The bottom of a frustrated band on an infinite decorated chain of three sites per cell

The operator cᵢ† puts a particle on site i. H is the sum of h over all shifts of the site numbers by multiples of 3. Enclose the lowest one-particle energy E₀ for
  (a) h = (c₁†c₂ + 2c₂†c₃ − 2c₂†c₄ + 2c₂†c₆ + c₃†c₅ + h.c.) − c₁†c₁
  (b) h = (2c₁†c₂ − 2c₂†c₃ − c₂†c₄ − 2c₂†c₆ + 2c₃†c₅ + h.c.) + c₁†c₁ + c₃†c₃
  (c) h = (−c₁†c₂ − c₂†c₃ − 2c₂†c₄ − c₂†c₆ + c₃†c₅ + h.c.) + c₂†c₂ + c₃†c₃
  (d) h = (c₁†c₂ − c₂†c₃ − c₂†c₄ − c₂†c₆ + c₃†c₅ + h.c.) + c₁†c₁ + c₃†c₃

Bounds, including intermediate ones, are rounded outwards (lower ones down, upper ones up). Percentages come from the rounded numbers as printed.

(a) For amplitudes that gain a phase z = exp(ik) per cell, H becomes
  [−1, 1 − 2z⁻¹, 0]
  [1 − 2z, 0, 2 + 2z + z⁻¹]
  [0, 2 + 2z⁻¹ + z, 0]
Making every hopping negative can only lower E₀, as replacing ψ by |ψ| shows. The least ratio Hψ/ψ of any positive ψ is then a lower bound (Barta). With all hoppings negative and z = 1, (4, 6, 5) goes to (−22, −37, −30), so E₀ ≥ −37/6 ≥ −6.17.

With the true signs, and x = cos k in [−1, 1], the leading minors of H + 5.2 are
  4.2
  4x + 16.84 ≥ 12.84, least at x = −1
  −33.6x² − 29.6x + 66.568 ≥ 3.368, least at x = 1
The last is never negative and the others are positive, so by Sylvester's criterion E₀ ≥ −5.2. But det(H + 5.1) = −32.8x² − 28.8x + 60.641 is −0.959 at x = 1, so a level lies below −5.1.

Hence −5.2 ≤ E₀ ≤ −5.1, a gap of 2.1% of the upper bound's depth below the spectrum's mean (at −1/3). Numerically (uncertified) E₀ ≈ −5.1227, so the lower bound has 77% of the slack.

(b) Now H(z) is
  [1, 2 − z⁻¹, 0]
  [2 − z, 0, −2 − 2z + 2z⁻¹]
  [0, −2 − 2z⁻¹ + 2z, 1]
With all hoppings negative and z = 1, (3, 7, 6) goes to (−18, −45, −36), so E₀ ≥ −45/7 ≥ −6.43.

With the true signs, the leading minors of H + 4.6 are
  5.6
  4x + 20.76 ≥ 16.76, least at x = −1
  89.6x² + 22.4x + 4.256 ≥ 2.856, least at x = −0.125
So E₀ ≥ −4.6. But det(H + 4.5) = 88x² + 22x − 1.375 is −2.695 at x = −0.1, so a level lies below −4.5.

Hence −4.6 ≤ E₀ ≤ −4.5, a gap of 1.9% of the upper bound's depth below the spectrum's mean (at 2/3). Numerically E₀ ≈ −4.5498, so the lower bound has 50% of the slack.

(c) Now H(z) is
  [0, −1 − 2z⁻¹, 0]
  [−1 − 2z, 1, −1 − z + z⁻¹]
  [0, −1 − z⁻¹ + z, 1]
With all hoppings negative and z = 1, (5, 6, 4) goes to (−18, −21, −14), so E₀ ≥ −18/5 = −3.6.

With the true signs, the leading minors of H + 2.8 are
  2.8
  −4x + 5.64 ≥ 1.64, least at x = 1
  11.2x² − 15.2x + 7.432 ≥ 2.2748, least at x ≈ 0.679
So E₀ ≥ −2.8. But det(H + 2.7) = 10.8x² − 14.8x + 4.963 is −0.105 at x = 0.7, so a level lies below −2.7.

Hence −2.8 ≤ E₀ ≤ −2.7, a gap of 3.0% of the upper bound's depth below the spectrum's mean (at 2/3). Numerically E₀ ≈ −2.7047, so the lower bound has 95% of the slack.

(d) Now H(z) is
  [1, 1 − z⁻¹, 0]
  [1 − z, 0, −1 − z + z⁻¹]
  [0, −1 − z⁻¹ + z, 1]
With all hoppings negative and z = 1, (2, 4, 3) goes to (−6, −13, −9), so E₀ ≥ −13/4 = −3.25.

With the true signs, the leading minors of H + 2.3 are
  3.3
  2x + 5.59 ≥ 3.59, least at x = −1
  13.2x² + 6.6x + 1.947 ≥ 1.122, least at x = −0.25
So E₀ ≥ −2.3. But det(H + 2.2) = 12.8x² + 6.4x + 0.128 is −0.64 at x = −0.2, so a level lies below −2.2.

Hence −2.3 ≤ E₀ ≤ −2.2, a gap of 3.5% of the upper bound's depth below the spectrum's mean (at 2/3). Numerically E₀ ≈ −2.2386, so the lower bound has 61% of the slack.